# A lower bound from local energies: 8 electrons in 6 orbitals of [CH₂=CH···H···OCH₃]⁻ with H1 1.31 Å from C2 and 1.19 Å from O

The reacting complex [CH₂=CH···H···OCH₃]⁻, with H1 1.31 Å from C2 and 1.19 Å from O, in a straight line. Bond lengths in Å: C2–C3 1.32. We keep 8 electrons in 6 atom-centred combinations of RHF/6-31G orbitals, and freeze the other 26. They are 1 = s(H1), 2 = sp(O→H1), 3 = p(O), 4 = sp(C2→H1), 5 = p(C2), 6 = p(C3). Only the Coulomb integrals (pp|qq) and the larger exchange integrals (pq|pq) are kept, and the mean field of the others is included in h. Off-diagonal elements of h that are smaller than 20 millihartree are dropped.

H = Σ h_pq E_pq + ½ Σ (pq|rs) (E_pq E_rs − δ_qr E_ps), where E_pq = a†_p↑ a_q↑ + a†_p↓ a_q↓. It is defined by these rounded integrals, in units of 5 millihartree, with h_pq = h_qp and (pq|rs) = (qp|rs) = (rs|pq). Any others are zero.
h11 = −561, h22 = −733, h33 = −623, h44 = −527, h55 = −465, h66 = −347, h12 = −75, h14 = −70, h24 = 11, h35 = −4, h56 = −31
(11|11) = 173, (11|22) = 102, (11|33) = 79, (11|44) = 93, (11|55) = 71, (11|66) = 44, (22|22) = 195, (22|33) = 146, (22|44) = 55, (22|55) = 46, (22|66) = 33, (33|33) = 147, (33|44) = 47, (33|55) = 40, (33|66) = 30, (44|44) = 146, (44|55) = 117, (44|66) = 61, (55|55) = 122, (55|66) = 66, (66|66) = 119
(23|23) = 15, (45|45) = 13

Proved bounds are rounded outwards, and the gaps between them come from the printed numbers. Means, estimates and other approximate numbers below are rounded one at a time, so a list of them can miss its exact total in the last digit, and one that shows as zero may just be small. The bounds and gains that are used to compare choices come from unrounded coefficients, so a proof with rounded ones can differ from them. Choices that are combined are tuned again together, so their gains do not simply add.

The aim is to bound the lowest energy E with four up and four down electrons from below, using only a guess at the sizes of the ground state's amplitudes.

## A trial state

For an upper bound use a Gutzwiller state ψ. Start from the determinant with these molecular orbitals, given as unnormalized combinations of orbitals 1 to 6:
two electrons in each of (16, 50, 0, −5, 0, 0), (0, 0, 50, 0, 1, −1), (22, −3, 0, 50, 0, 0) and (0, 0, 0, 0, 16, 25)
Expand it in occupations of the original orbitals, and multiply each term by g_p for every doubly occupied p, with g = (0.95, 0.75, 1, 0.7, 0.8, 0.55).
Let z1 be the number of electrons in orbital 1 minus one, m1 its up electrons minus its down electrons, and so on. Summing exactly over the determinants of ψ gives, after rounding,
⟨z⟩ ≈ (−0.26, 0.73, 1.00, 0.54, −0.16, 0.16)
⟨z²⟩ ≈ (0.49, 0.75, 1.00, 0.60, 0.33, 0.33)
The off-diagonal elements of h contribute −258.00 to its energy and the rest of H −2371.54, both rounded up, so E ≤ −2629.54.

## One square for each pair of determinants

Choose any positive number u_I for each determinant I. If H connects I and J by the element t, take the vector v = u_J |I⟩ ± u_I |J⟩, with the sign of t. The nonnegative operator |t| v v†/(u_I u_J) has that same element, and has |t| u_J/u_I and |t| u_I/u_J on its diagonal. Subtracting one of these for every such pair leaves a diagonal operator, with the values
e_I = H_II − Σ_J |H_IJ| u_J/u_I, summed over J ≠ I.
So E is at least the lowest of these local energies, which is Barta's inequality. The off-diagonal elements of H are the h_pq, for an electron that moves between p and q, and the exchange integrals (pq|pq), for two opposite spins that change places or a pair that moves. Measure the local energies from −2421, the lowest H_II, and write a determinant by what each orbital holds.

Taking every u = 1 gives Gershgorin's bound.

The lowest local energies are those of these determinants, and of any with the same sum:
|0222↑↓⟩: 0 − 2·75 − 2·70 − 2·31 − 4 = −356
|↑22↓↑↓⟩: 21 − 2·70 − 75 − 2·31 − 13 − 11 − 4 = −284
|022202⟩: 26 − 2·75 − 2·70 − 2·31 − 13 − 2·4 = −347
So E ≥ −2421 − 356 = −2777. The mean local energy, weighted by u², is about −13.99.
That mean is the energy of u itself when the signs are ignored, so no choice of u can give a bound above it.

## Improving the guess

Raising u for a determinant raises its own local energy and lowers its neighbours'. So u should grow where the local energy is lowest. Take u to be a product of factors g^f, like a Jastrow factor, where each f is a simple function of the occupations. These are the families to try:
- each orbital's charge: z1, z2, z3, z4, z5, z6
- Gutzwiller factors: z1², z2², z3², z4², z5², z6²
- spins across the strong hops: m1 m2, m1 m4, m5 m6
- charges across the strong hops: z1 z2, z1 z4, z5 z6
- both ends of a strong hop charged: z1² z2², z1² z4², z5² z6²
- other pairs of charges: z1 z3, z1 z5, z2 z3, z2 z4, z4 z5, z4 z6
- other coupled spins: m2 m3, m2 m4, m3 m5, m4 m5
A family is promising if it accounts for much of the variation in the local energy. So each round shows the share of its variance, weighted by u², that a least-squares fit gains from the family. But the bound depends only on the lowest local energies, so a family helps only if it tells those determinants from their neighbours. The last column is the lowest local energy with that family added, when all the g are tuned to make it highest (computed, not proved). We take the best by that column, for up to four rounds. After each choice we tune the g with a preference for values near 1, round them, and then adjust them in steps of 0.01 to raise the bound. That preference, as well as the rounding, can leave the bound below the value in the table.

## Round 1

| family | share of the variance | lowest local energy |
| --- | --- | --- |
| each orbital's charge | 69% | −268.8 |
| Gutzwiller factors | 22% | −302.8 |
| spins across the strong hops | 11% | −323.2 |
| charges across the strong hops | 36% | −292.3 |
| both ends of a strong hop charged | 12% | −306.1 |
| other pairs of charges | 28% | −262.8 |
| other coupled spins | 2% | −356.0 |

Take other pairs of charges. Tuning, rounding and adjusting the g gives
u = 1.08^(z1 z3) · 0.99^(z1 z5) · 1.46^(z2 z3) · 1.33^(z2 z4) · 1.01^(z4 z5) · 1.08^(z4 z6)

The lowest local energies are those of these determinants, and of any with the same sum, where the ratios are shown rounded:
|↑22↓↓↑⟩: 8 − 70·1.2315 − 62·1.0000 − 70·0.8120 − 75·0.7397 − 15·0.6849 ≈ −262.80
|↑22↓↑↓⟩: 21 − 70·1.2315 − 75·1.0000 − 70·0.8120 − 75·0.7397 − 15·0.6849 ≈ −262.80
|↑↓2↓↑2⟩: 82 − 188·1.0000 − 75·1.3519 − 75·0.7397 ≈ −262.87
So E ≥ −2421 − 262.87 = −2683.87. The mean local energy, weighted by u², is about −42.98.

## Round 2

| family | share of the variance | lowest local energy |
| --- | --- | --- |
| each orbital's charge | 62% | −258.2 |
| Gutzwiller factors | 20% | −219.4 |
| spins across the strong hops | 14% | −220.9 |
| charges across the strong hops | 43% | −231.6 |
| both ends of a strong hop charged | 10% | −236.1 |
| other coupled spins | 1% | −244.8 |

Take Gutzwiller factors. Tuning, rounding and adjusting the g gives
u = 0.91^(z1 z5) · 1.32^(z2 z3) · 1.72^(z2 z4) · 0.78^(z4 z5) · 0.99^(z4 z6) · 0.74^(z1²) · 1.18^(z2²) · 2.8^(z3²) · 1.15^(z4²) · 0.89^(z5²) · 0.84^(z6²)

The lowest local energies are those of these determinants, and of any with the same sum, where the ratios are shown rounded:
|↑22↓↑↓⟩: 21 − 70·1.4637 − 62·0.7476 − 75·0.4751 − 70·0.4948 − 13·1.0000 − 11·0.7383 − 4·0.2408 ≈ −220.16
|↑↓2↓↑2⟩: 82 − 75·1.1526 − 70·0.8596 − 70·0.8425 − 75·0.6615 − 31·1.0595 − 13·1.0000 − 4·0.3179 ≈ −220.32
|22↑02↓⟩: 130 − 140·1.7324 − 13·3.5725 − 31·0.8172 − 22·0.9887 − 4·3.5596 ≈ −220.30
So E ≥ −2421 − 220.33 = −2641.33. The mean local energy, weighted by u², is about −65.13.

## Round 3

| family | share of the variance | lowest local energy |
| --- | --- | --- |
| each orbital's charge | 40% | −213.8 |
| spins across the strong hops | 9% | −217.4 |
| charges across the strong hops | 44% | −215.8 |
| both ends of a strong hop charged | 1% | −217.5 |
| other coupled spins | 2% | −217.6 |

Take each orbital's charge. Tuning, rounding and adjusting the g gives
u = 0.71^(z1 z3) · 0.93^(z1 z5) · 1.16^(z2 z3) · 1.76^(z2 z4) · 0.96^(z4 z5) · 1.16^(z4 z6) · 0.73^(z1²) · 1.17^(z2²) · 1.84^(z3²) · 1.14^(z4²) · 0.89^(z5²) · 0.76^(z6²) · 1.08^(z1) · 0.87^(z2) · 2.43^(z3) · 0.76^(z4) · 0.71^(z5) · 0.82^(z6)

The lowest local energies are those of these determinants, and of any with the same sum, where the ratios are shown rounded:
|0222↑↓⟩: 0 − 140·0.68886 − 150·0.50546 − 31·0.87787 − 31·0.52117 − 4·0.08929 ≈ −215.99
|022202⟩: 26 − 140·0.6130 − 150·0.5435 − 62·1.1391 − 13·0.2421 − 8·0.1127 ≈ −216.02
|02↑↓22⟩: 114 − 150·1.3517 − 70·1.0530 − 4·10.7512 − 11·0.9479 ≈ −215.90
So E ≥ −2421 − 216.02 = −2637.02. The mean local energy, weighted by u², is about −113.88.

## Round 4

| family | share of the variance | lowest local energy |
| --- | --- | --- |
| spins across the strong hops | 19% | −213.2 |
| charges across the strong hops | 20% | −212.8 |
| both ends of a strong hop charged | 2% | −213.3 |
| other coupled spins | 2% | −213.4 |

Take charges across the strong hops. Tuning, rounding and adjusting the g gives
u = 0.91^(z1 z3) · 0.94^(z1 z5) · 1.38^(z2 z3) · 1.18^(z2 z4) · 0.81^(z4 z5) · 0.94^(z4 z6) · 0.65^(z1²) · 0.95^(z2²) · 2.29^(z3²) · 0.9^(z4²) · 0.78^(z5²) · 0.63^(z6²) · 0.92^(z1) · 0.86^(z2) · 2.13^(z3) · 0.92^(z4) · 0.74^(z5) · 0.9^(z6) · 0.73^(z1 z2) · 0.71^(z1 z4) · 0.73^(z5 z6)

The lowest local energies are those of these determinants, and of any with the same sum, where the ratios are shown rounded:
|0222↑↓⟩: 0 − 140·0.68326 − 150·0.50178 − 31·0.89309 − 31·0.50738 − 4·0.06724 ≈ −214.61
|02↑2↓2⟩: 91 − 150·0.7609 − 140·0.7988 − 4·12.3947 − 31·0.9332 − 4·0.2574 ≈ −214.50
|220022⟩: 266 − 140·1.446 − 15·13.273 − 22·1.509 − 13·2.036 − 8·2.389 ≈ −214.31
So E ≥ −2421 − 214.61 = −2635.61. The mean local energy, weighted by u², is about −150.37.

## Where the slack is

The bound is about 6.07 below the upper bound. In ψ the squares account for 2.88 of that, and local energies above the lowest for 3.18. Rounding accounts for the remaining 0.01. A perfect u would give about −2630.23 (computed, not proved), which is the lowest energy if every off-diagonal element of H is made negative. The rest of the way to E is the price of ignoring the signs, which can't all be favourable around every loop of moves.

## Result

So −2635.61 ≤ E ≤ −2629.54 is proved for this Hamiltonian. The window is 6.07 wide (about 30 millihartree). Diagonalizing in floating point gives E ≈ −2630.22, which isn't part of the proof.

# The same method for 8 electrons in 6 orbitals of [CH₂=CH···H···OCH₃]⁻ with H1 1.78 Å from C2 and 1.01 Å from O

The reacting complex [CH₂=CH···H···OCH₃]⁻, with H1 1.78 Å from C2 and 1.01 Å from O, in a straight line. Bond lengths in Å: C2–C3 1.32. We keep 8 electrons in 6 atom-centred combinations of RHF/6-31G orbitals, and freeze the other 26. They are 1 = s(H1), 2 = sp(O→H1), 3 = p(O), 4 = sp(C2), 5 = p(C2), 6 = p(C3). Only the Coulomb integrals (pp|qq) and the larger exchange integrals (pq|pq) are kept, and the mean field of the others is included in h. Off-diagonal elements of h that are smaller than 20 millihartree are dropped.

H = Σ h_pq E_pq + ½ Σ (pq|rs) (E_pq E_rs − δ_qr E_ps), where E_pq = a†_p↑ a_q↑ + a†_p↓ a_q↓. It is defined by these rounded integrals, in units of 5 millihartree, with h_pq = h_qp and (pq|rs) = (qp|rs) = (rs|pq). Any others are zero.
h11 = −541, h22 = −740, h33 = −620, h44 = −492, h55 = −434, h66 = −334, h12 = −93, h14 = −42, h24 = 14, h56 = −31
(11|11) = 163, (11|22) = 109, (11|33) = 84, (11|44) = 76, (11|55) = 58, (11|66) = 38, (22|22) = 208, (22|33) = 152, (22|44) = 50, (22|55) = 41, (22|66) = 30, (33|33) = 150, (33|44) = 43, (33|55) = 37, (33|66) = 28, (44|44) = 131, (44|55) = 109, (44|66) = 59, (55|55) = 122, (55|66) = 66, (66|66) = 118
(23|23) = 16, (45|45) = 12

The aim is to bound the lowest energy E with four up and four down electrons from below, using only a guess at the sizes of the ground state's amplitudes.

## A trial state

For an upper bound use a Gutzwiller state ψ. Start from the determinant with these molecular orbitals, given as unnormalized combinations of orbitals 1 to 6:
two electrons in each of (12, 25, 0, −1, 0, 0), (0, 0, 1, 0, 0, 0), (6, −2, 0, 25, 0, 0) and (0, 0, 0, 0, 37, 50)
Expand it in occupations of the original orbitals, and multiply each term by g_p for every doubly occupied p, with g = (0.95, 0.75, 1, 0.7, 0.65, 0.65).
Summing exactly over the determinants of ψ gives, after rounding,
⟨z⟩ ≈ (−0.32, 0.51, 1.00, 0.81, −0.18, 0.18)
⟨z²⟩ ≈ (0.51, 0.59, 1.00, 0.82, 0.33, 0.33)
The off-diagonal elements of h contribute −254.429 to its energy and the rest of H −2318.794, both rounded up, so E ≤ −2573.22.

## One square for each pair of determinants

The off-diagonal elements of H are the h_pq, for an electron that moves between p and q, and the exchange integrals (pq|pq), for two opposite spins that change places or a pair that moves. Measure the local energies from −2373, the lowest H_II, and write a determinant by what each orbital holds.

Taking every u = 1 gives Gershgorin's bound.

The lowest local energies are those of these determinants, and of any with the same sum:
|0222↑↓⟩: 0 − 2·93 − 2·42 − 2·31 = −332
|022202⟩: 24 − 2·93 − 2·42 − 2·31 − 12 = −320
|022220⟩: 84 − 2·93 − 2·42 − 2·31 = −248
So E ≥ −2373 − 332 = −2705. The mean local energy, weighted by u², is about −12.48.

## Improving the guess

Take u to be a product of factors g^f, like a Jastrow factor, where each f is a simple function of the occupations. These are the families to try:
- each orbital's charge: z1, z2, z3, z4, z5, z6
- Gutzwiller factors: z1², z2², z3², z4², z5², z6²
- spins across the strong hops: m1 m2, m1 m4, m5 m6
- charges across the strong hops: z1 z2, z1 z4, z5 z6
- both ends of a strong hop charged: z1² z2², z1² z4², z5² z6²
- other pairs of charges: z1 z3, z1 z5, z2 z3, z2 z4, z4 z5, z4 z6
- other coupled spins: m2 m3, m2 m4, m4 m5
The last column is the lowest local energy with that family added, when all the g are tuned to make it highest (computed, not proved).

## Round 1

| family | share of the variance | lowest local energy |
| --- | --- | --- |
| each orbital's charge | 58% | −247.7 |
| Gutzwiller factors | 22% | −281.8 |
| spins across the strong hops | 12% | −294.0 |
| charges across the strong hops | 32% | −257.5 |
| both ends of a strong hop charged | 13% | −284.1 |
| other pairs of charges | 26% | −236.1 |
| other coupled spins | 2% | −332.0 |

Take other pairs of charges. Tuning, rounding and adjusting the g gives
u = 0.56^(z1 z3) · 0.95^(z1 z5) · 0.71^(z2 z3) · 1.12^(z2 z4) · 0.57^(z4 z5) · 0.65^(z4 z6)

The lowest local energies are those of these determinants, and of any with the same sum, where the ratios are shown rounded:
|↑↓22↑↓⟩: 57 − 93·1.4200 − 93·0.7042 − 31·1.1404 − 31·0.8769 − 42·0.5600 − 14·0.7100 ≈ −236.55
|↑↓2↓↑2⟩: 83 − 93·1.2679 − 93·0.7887 − 42·1.1607 − 43·1.0000 − 42·0.8615 ≈ −236.20
|020222⟩: 348 − 84·4.0882 − 186·1.0754 − 16·2.5421 ≈ −236.11
So E ≥ −2373 − 236.55 = −2609.55. The mean local energy, weighted by u², is about 25.65.

## Round 2

| family | share of the variance | lowest local energy |
| --- | --- | --- |
| each orbital's charge | 34% | −234.4 |
| Gutzwiller factors | 14% | −213.2 |
| spins across the strong hops | 11% | −212.7 |
| charges across the strong hops | 18% | −221.0 |
| both ends of a strong hop charged | 6% | −217.9 |
| other coupled spins | 3% | −230.3 |

Take spins across the strong hops. Tuning, rounding and adjusting the g gives
u = 0.54^(z1 z3) · 0.96^(z1 z5) · 0.78^(z2 z3) · 1.14^(z2 z4) · 0.85^(z4 z5) · 1.16^(z4 z6) · 0.91^(m1 m2) · 0.9^(m1 m4) · 0.71^(m5 m6)

The lowest local energies are those of these determinants, and of any with the same sum, where the ratios are shown rounded:
|0222↑↓⟩: 0 − 186·0.66735 − 84·0.52632 − 31·0.93018 − 31·0.54194 ≈ −213.97
|022202⟩: 24 − 186·0.69516 − 62·1.07506 − 84·0.40173 − 12·0.62049 ≈ −213.14
|2↑2↓02⟩: 154 − 93·1.5407 − 42·2.6661 − 62·1.3521 − 14·1.5348 − 14·0.5014 ≈ −213.60
So E ≥ −2373 − 213.98 = −2586.98. The mean local energy, weighted by u², is about 16.76.

## Round 3

| family | share of the variance | lowest local energy |
| --- | --- | --- |
| each orbital's charge | 31% | −204.0 |
| Gutzwiller factors | 7% | −210.7 |
| charges across the strong hops | 32% | −206.4 |
| both ends of a strong hop charged | 5% | −211.0 |
| other coupled spins | 2% | −210.7 |

Take each orbital's charge. Tuning, rounding and adjusting the g gives
u = 1.08^(z1 z3) · 0.97^(z1 z5) · 1.31^(z2 z3) · 1.21^(z2 z4) · 0.77^(z4 z5) · 0.93^(z4 z6) · 0.86^(m1 m2) · 0.92^(m1 m4) · 0.68^(m5 m6) · 0.68^(z1) · 0.82^(z2) · 1.6^(z3) · 1.43^(z4) · 0.82^(z5) · 0.96^(z6)

The lowest local energies are those of these determinants, and of any with the same sum, where the ratios are shown rounded:
|0222↑↓⟩: 0 − 186·0.65700 − 84·0.46134 − 31·0.93267 − 31·0.49578 ≈ −205.24
|↑2202↓⟩: 66 − 42·1.87028 − 93·0.80243 − 12·4.45261 − 31·0.96932 − 14·1.32683 − 14·1.15941 ≈ −205.47
|022220⟩: 84 − 62·2.0170 − 186·0.6373 − 84·0.5405 ≈ −204.99
So E ≥ −2373 − 205.47 = −2578.47. The mean local energy, weighted by u², is about −108.44.

## Round 4

| family | share of the variance | lowest local energy |
| --- | --- | --- |
| Gutzwiller factors | 4% | −203.5 |
| charges across the strong hops | 31% | −202.7 |
| both ends of a strong hop charged | 0% | −203.5 |
| other coupled spins | 0% | −203.3 |

Take charges across the strong hops. Tuning, rounding and adjusting the g gives
u = 0.89^(z1 z3) · 0.96^(z1 z5) · 1.23^(z2 z3) · 1.34^(z2 z4) · 0.75^(z4 z5) · 0.9^(z4 z6) · 0.69^(m1 m2) · 0.94^(m1 m4) · 0.44^(m5 m6) · 0.83^(z1) · 0.9^(z2) · 1.59^(z3) · 1.17^(z4) · 0.78^(z5) · 0.92^(z6) · 0.8^(z1 z2) · 1.13^(z1 z4) · 0.64^(z5 z6)

The lowest local energies are those of these determinants, and of any with the same sum, where the ratios are shown rounded:
|0222↑↓⟩: 0 − 186·0.65243 − 84·0.45312 − 31·0.93415 − 31·0.50597 ≈ −204.06
|022202⟩: 24 − 186·0.67962 − 62·1.07049 − 84·0.39334 − 12·0.17342 ≈ −203.90
|↑↓22↑↓⟩: 57 − 93·1.5327 − 93·0.4853 − 31·0.9731 − 42·0.4356 − 31·0.4857 − 14·0.6945 ≈ −203.92
So E ≥ −2373 − 204.06 = −2577.06. The mean local energy, weighted by u², is about −149.08.

## Where the slack is

The bound is about 3.84 below the upper bound. In ψ the squares account for 1.67 of that, and local energies above the lowest for 2.16. Rounding accounts for the remaining 0.01. A perfect u would give about −2573.85 (computed, not proved), which is the lowest energy if every off-diagonal element of H is made negative. The rest of the way to E is the price of ignoring the signs, which can't all be favourable around every loop of moves.

## Result

So −2577.06 ≤ E ≤ −2573.22 is proved for this Hamiltonian. The window is 3.84 wide (about 19 millihartree). Diagonalizing in floating point gives E ≈ −2573.84, which isn't part of the proof.

# The same method for 8 electrons in 6 orbitals of [CH₂=CH···H···OCH₃]⁻ with H1 2.37 Å from C2 and 0.97 Å from O

The reacting complex [CH₂=CH···H···OCH₃]⁻, with H1 2.37 Å from C2 and 0.97 Å from O, in a straight line. Bond lengths in Å: C2–C3 1.32. We keep 8 electrons in 6 atom-centred combinations of RHF/6-31G orbitals, and freeze the other 26. They are 1 = s(H1), 2 = sp(O→H1), 3 = p(O), 4 = sp(C2), 5 = p(C2), 6 = p(C3). Only the Coulomb integrals (pp|qq) and the larger exchange integrals (pq|pq) are kept, and the mean field of the others is included in h. Off-diagonal elements of h that are smaller than 20 millihartree are dropped.

H = Σ h_pq E_pq + ½ Σ (pq|rs) (E_pq E_rs − δ_qr E_ps), where E_pq = a†_p↑ a_q↑ + a†_p↓ a_q↓. It is defined by these rounded integrals, in units of 5 millihartree, with h_pq = h_qp and (pq|rs) = (qp|rs) = (rs|pq). Any others are zero.
h11 = −501, h22 = −717, h33 = −603, h44 = −447, h55 = −399, h66 = −317, h12 = −93, h14 = −24, h24 = 13, h56 = −31
(11|11) = 158, (11|22) = 109, (11|33) = 84, (11|44) = 59, (11|55) = 45, (11|66) = 33, (22|22) = 210, (22|33) = 153, (22|44) = 41, (22|55) = 34, (22|66) = 26, (33|33) = 151, (33|44) = 37, (33|55) = 31, (33|66) = 25, (44|44) = 122, (44|55) = 105, (44|66) = 58, (55|55) = 122, (55|66) = 66, (66|66) = 118
(23|23) = 16, (45|45) = 11

The aim is to bound the lowest energy E with four up and four down electrons from below, using only a guess at the sizes of the ground state's amplitudes.

## A trial state

For an upper bound use a Gutzwiller state ψ. Start from the determinant with these molecular orbitals, given as unnormalized combinations of orbitals 1 to 6:
two electrons in each of (26, 50, 0, −1, 0, 0), (0, 0, 1, 0, 0, 0), (8, −3, 0, 50, 0, 0) and (0, 0, 0, 0, 18, 25)
Expand it in occupations of the original orbitals, and multiply each term by g_p for every doubly occupied p, with g = (0.95, 0.75, 1, 0.65, 0.65, 0.65).
Summing exactly over the determinants of ψ gives, after rounding,
⟨z⟩ ≈ (−0.34, 0.45, 1.00, 0.89, −0.20, 0.20)
⟨z²⟩ ≈ (0.51, 0.55, 1.00, 0.89, 0.34, 0.34)
The off-diagonal elements of h contribute −238.72 to its energy and the rest of H −2211.04, both rounded up, so E ≤ −2449.76.

## One square for each pair of determinants

The off-diagonal elements of H are the h_pq, for an electron that moves between p and q, and the exchange integrals (pq|pq), for two opposite spins that change places or a pair that moves. Measure the local energies from −2262, the lowest H_II, and write a determinant by what each orbital holds.

Taking every u = 1 gives Gershgorin's bound.

The lowest local energies are those of these determinants, and of any with the same sum:
|0222↑↓⟩: 0 − 2·93 − 2·31 − 2·24 = −296
|022202⟩: 23 − 2·93 − 2·31 − 2·24 − 11 = −284
|↑↓22↑↓⟩: 47 − 2·93 − 2·31 − 24 − 13 = −238
So E ≥ −2262 − 296 = −2558. The mean local energy, weighted by u², is about 4.01.

## Improving the guess

Take u to be a product of factors g^f, like a Jastrow factor, where each f is a simple function of the occupations. These are the families to try:
- each orbital's charge: z1, z2, z3, z4, z5, z6
- Gutzwiller factors: z1², z2², z3², z4², z5², z6²
- spins across the strong hops: m1 m2, m5 m6
- charges across the strong hops: z1 z2, z5 z6
- both ends of a strong hop charged: z1² z2², z5² z6²
- other pairs of charges: z1 z3, z1 z4, z1 z5, z2 z3, z4 z5, z4 z6
- other coupled spins: m1 m4, m2 m3, m2 m4, m4 m5
The last column is the lowest local energy with that family added, when all the g are tuned to make it highest (computed, not proved).

## Round 1

| family | share of the variance | lowest local energy |
| --- | --- | --- |
| each orbital's charge | 50% | −223.9 |
| Gutzwiller factors | 22% | −248.9 |
| spins across the strong hops | 10% | −267.5 |
| charges across the strong hops | 21% | −262.4 |
| both ends of a strong hop charged | 10% | −261.8 |
| other pairs of charges | 24% | −220.9 |
| other coupled spins | 3% | −272.0 |

Take other pairs of charges. Tuning, rounding and adjusting the g gives
u = 0.34^(z1 z3) · 0.97^(z1 z4) · 0.99^(z1 z5) · 0.43^(z2 z3) · 0.78^(z4 z5) · 0.78^(z4 z6)

The lowest local energies are those of these determinants, and of any with the same sum, where the ratios are shown rounded:
|↑↓22↑↓⟩: 47 − 93·1.3038 − 93·0.7670 − 62·1.0000 − 24·0.3400 − 13·0.4300 ≈ −221.33
|↑↓2↓2↑⟩: 70 − 93·1.2775 − 93·0.7828 − 24·2.3890 − 31·1.0000 − 24·0.4449 ≈ −220.62
|↑↓2↓↑2⟩: 80 − 93·1.2647 − 93·0.7907 − 24·2.3651 − 42·1.0000 − 24·0.4494 ≈ −220.70
So E ≥ −2262 − 221.34 = −2483.34. The mean local energy, weighted by u², is about 131.28.

## Round 2

| family | share of the variance | lowest local energy |
| --- | --- | --- |
| each orbital's charge | 27% | −219.1 |
| Gutzwiller factors | 16% | −200.7 |
| spins across the strong hops | 4% | −201.1 |
| charges across the strong hops | 13% | −207.1 |
| both ends of a strong hop charged | 9% | −203.8 |
| other coupled spins | 4% | −219.5 |

Take Gutzwiller factors. Tuning, rounding and adjusting the g gives
u = 0.55^(z1 z3) · 0.85^(z1 z4) · 0.97^(z1 z5) · 0.73^(z2 z3) · 0.73^(z4 z5) · 1.02^(z4 z6) · 0.84^(z1²) · 1.07^(z2²) · 1.23^(z4²) · 0.79^(z5²) · 0.9^(z6²)

The lowest local energies are those of these determinants, and of any with the same sum, where the ratios are shown rounded:
|022202⟩: 23 − 186·0.73455 − 62·1.03772 − 48·0.33385 − 11·0.73806 ≈ −202.11
|↑↓2↓2↑⟩: 70 − 93·1.230 − 93·0.657 − 24·1.663 − 31·1.139 − 24·0.888 ≈ −202.02
|2↑2↓02⟩: 160 − 93·1.6400 − 24·3.6084 − 62·1.3643 − 13·2.1412 − 13·0.8089 ≈ −202.06
So E ≥ −2262 − 202.11 = −2464.11. The mean local energy, weighted by u², is about 18.34.

## Round 3

| family | share of the variance | lowest local energy |
| --- | --- | --- |
| each orbital's charge | 24% | −189.8 |
| spins across the strong hops | 6% | −196.2 |
| charges across the strong hops | 34% | −191.8 |
| both ends of a strong hop charged | 0% | −195.8 |
| other coupled spins | 1% | −195.9 |

Take each orbital's charge. Tuning, rounding and adjusting the g gives
u = 0.98^(z1 z3) · 0.84^(z1 z4) · 0.99^(z1 z5) · 1.16^(z2 z3) · 0.57^(z4 z5) · 0.7^(z4 z6) · 0.89^(z1²) · 0.95^(z2²) · 0.91^(z4²) · 0.85^(z5²) · 0.81^(z6²) · 0.61^(z1) · 0.73^(z2) · 1.66^(z3) · 2.01^(z4) · 0.77^(z5) · 0.9^(z6)

The lowest local energies are those of these determinants, and of any with the same sum, where the ratios are shown rounded:
|↑22↓↓↑⟩: 28 − 24·3.24185 − 93·0.66137 − 13·2.27370 − 31·0.80474 − 31·0.58905 − 24·0.28676 ≈ −190.96
|↑22↓↑↓⟩: 39 − 24·3.24185 − 93·0.66137 − 13·2.27370 − 31·0.80474 − 31·0.58905 − 11·1.00000 − 24·0.28676 ≈ −190.96
|2022↑↓⟩: 244 − 186·1.9945 − 31·0.9983 − 26·0.5802 − 31·0.4749 − 16·0.2014 ≈ −190.95
So E ≥ −2262 − 190.96 = −2452.96. The mean local energy, weighted by u², is about −80.94.

## Round 4

| family | share of the variance | lowest local energy |
| --- | --- | --- |
| spins across the strong hops | 26% | −189.7 |
| charges across the strong hops | 45% | −189.0 |
| both ends of a strong hop charged | 8% | −189.8 |
| other coupled spins | 1% | −189.6 |

Take charges across the strong hops. Tuning, rounding and adjusting the g gives
u = 0.9^(z1 z3) · 0.91^(z1 z4) · 0.99^(z1 z5) · 1.14^(z2 z3) · 0.87^(z4 z5) · 1.04^(z4 z6) · 0.7^(z1²) · 0.7^(z2²) · 1.06^(z4²) · 0.77^(z5²) · 0.67^(z6²) · 0.74^(z1) · 0.89^(z2) · 1.38^(z3) · 1.55^(z4) · 0.77^(z5) · 0.89^(z6) · 0.58^(z1 z2) · 0.76^(z5 z6)

The lowest local energies are those of these determinants, and of any with the same sum, where the ratios are shown rounded:
|0222↑↓⟩: 0 − 186·0.70705 − 31·0.92854 − 31·0.49625 − 48·0.30564 ≈ −190.35
|022202⟩: 23 − 186·0.71420 − 62·1.07696 − 48·0.25826 − 11·0.11135 ≈ −190.23
|2↑2↓↑↓⟩: 117 − 93·1.52342 − 24·3.52424 − 31·0.79253 − 13·1.77850 − 31·0.58142 − 11·1.00000 − 13·0.30957 ≈ −190.00
So E ≥ −2262 − 190.36 = −2452.36. The mean local energy, weighted by u², is about −98.95.

## Where the slack is

The bound is about 2.60 below the upper bound. In ψ the squares account for 1.12 of that, and local energies above the lowest for 1.47. Rounding accounts for the remaining 0.01. A perfect u would give about −2450.25 (computed, not proved), which is the lowest energy if every off-diagonal element of H is made negative. The rest of the way to E is the price of ignoring the signs, which can't all be favourable around every loop of moves.

## Result

So −2452.36 ≤ E ≤ −2449.76 is proved for this Hamiltonian. The window is 2.60 wide (about 13 millihartree). Diagonalizing in floating point gives E ≈ −2450.24, which isn't part of the proof.